The monomer–dimer gas on the dual martini lattice with two types of bond

The infinite dual martini lattice has sites A and B in each cell (r₁,r₂). With a bare letter meaning cell 0, the bonds of type 1 are the translates of A–A(1,0), A–A(0,1), A–A(1,−1), A–B and A–B(−1,0); those of type 2 are the translates of A–B(0,−1). Dimers cover bonds, no two sharing a site, with activity 2z on type 1 and z on type 2, where z = 1. Bound the pressure p = lim (ln Z)/N per site.

Bounds are rounded outwards (lower ones down, upper ones up), and the gaps between them come from the printed numbers.

By Heilmann–Lieb the matching polynomial's roots are real, with squares x ≤ 4×16 = 64, as a path continues along bonds of total weight at most 16. So p is the mean of g(x) = ½ ln(1 + x), whose derivatives alternate in sign. By Godsil, ⟨xᵏ⟩ counts closed walks of length 2k on the tree of self-avoiding paths, each outward step weighted by its activity over z.

From A, the paths of 1, 2, … steps weigh 17, 196, 2076, 21264, and the closed walks of 2, 4, … steps 17, 17² + 6×2×15 + 2×2×3 + 4 = 485, 17³ + 2×17×196 + 6×2×15² + 2×2×3² + 4² + 2076 = 16405, then 602849 and 23254305.
From B, the paths of 1, 2, … steps weigh 5, 76, 920, 9832, and the closed walks of 2, 4, … steps 5, 5² + 2×2×15 + 16 = 101, 5³ + 2×5×76 + 2×2×15² + 16² + 920 = 2961, then 101025 and 3726917.
With five rings of 3 bonds per cell, of total weight 32, the mean first departs from that on the tree of all non-reversing paths at k = 3: 9779 − 6×32/2 = 9683.

For k = 0, 1, …, the moments mₖ = ⟨xᵏ⟩ begin 1, 11, 293, 9683, 351937, 13490611, 534978437, 21719581867. The means of (64 − x)xᵏ begin 53, 411, 9069, 267775, 9033357, 328420667.

A Gauss, Radau or Lobatto rule replaces the spectrum by a few weighted nodes with the same moments up to order K, fixing none, one or both ends of x's range as nodes. The others are the roots of a polynomial that is orthogonal under the weight which vanishes at those ends. The rule integrates a Hermite interpolant of g, whose remainder has one sign, so rules with a node at 0 give lower bounds and the others upper bounds.
K = 1: Lobatto gives (53/64) g(0) + (11/64) g(64), so p ≥ 0.358.
   Gauss gives g(11), so p ≤ 1.243.
K = 2: Radau gives (172/293) g(0) + (121/293) g(293/11), so p ≥ 0.685.
   Radau gives 0.9423 g(411/53) + (172/2981) g(64) ≈ 1.0222 + 0.1204, so p ≤ 1.143.
K = 3: Lobatto gives 0.5371 g(0) + 0.4442 g(3023/137) + 0.01873 g(64) ≈ 0 + 0.697 + 0.039, so p ≥ 0.736.
   Gauss, from the roots of 43x² − 1615x + 5166, gives 0.75508 g(3.5307) + 0.2449 g(34.03) ≈ 0.5704 + 0.4355, so p ≤ 1.006.
K = 4: Radau, from the roots of 5166x² − 258547x + 2339263, gives 0.4313 g(0) + 0.4071 g(11.86) + 0.1616 g(38.19) ≈ 0 + 0.520 + 0.296, so p ≥ 0.816.
   Radau, from the roots of 77934x² − 2616179x + 6952191, gives 0.7161 g(2.910) + 0.27755 g(30.660) + 0.006356 g(64) ≈ 0.4882 + 0.4795 + 0.0133, so p ≤ 0.981.
K = 5: Lobatto, from the roots of x² − 46.18x + 367.5, gives 0.4067 g(0) + 0.4037 g(10.22) + 0.1876 g(35.96) + 0.002014 g(64) ≈ 0 + 0.4880 + 0.3386 + 0.0042, so p ≥ 0.830.
   Gauss, from the roots of 252221x³ − 15435099x² + 219823563x − 337831129, gives 0.6098 g(1.744) + 0.2723 g(18.97) + 0.1179 g(40.49) ≈ 0.308 + 0.408 + 0.220, so p ≤ 0.936.

Gaps are relative to the last row's midpoint, p ≈ 0.887.
K | p ≥ | p ≤ | gap/p
6 | 0.858 | 0.927 | 7.8%
7 | 0.863 | 0.908 | 5.1%
8 | 0.874 | 0.905 | 3.5%
9 | 0.876 | 0.897 | 2.4%
These rules and 9 exact moments took 0.7 s. The Mayer series begins 11/2 − 293/4 + 9683/6 − 351937/8 ≈ −42446, with growing terms. Over a range of z, K = 8 gives:
z | p ≥ | p ≤
1/4 | 0.4827 | 0.4847
1/2 | 0.6663 | 0.6758
1 | 0.874 | 0.905
2 | 1.098 | 1.170
4 | 1.332 | 1.465
10 | 1.649 | 1.887

The covered share of the sites is ρ = ⟨zx/(1 + zx)⟩. Its derivatives in x alternate too, and the rules without the top node are Padé approximants. These are the first few.
ρ ≤ 11z/(1 + 11z) ≤ 0.9167
ρ ≥ 121z/(11 + 293z) ≥ 0.3980
ρ ≤ (473z + 5166z²)/(43 + 1615z + 5166z²) ≤ 0.8264
ρ ≥ (56826z + 1330379z²)/(5166 + 258547z + 2339263z²) ≥ 0.5329
K = 9 gives 0.632 ≤ ρ ≤ 0.697. The Bethe approximation, which ignores rings, gives p ≈ 0.8903, and that is not excluded by the bounds.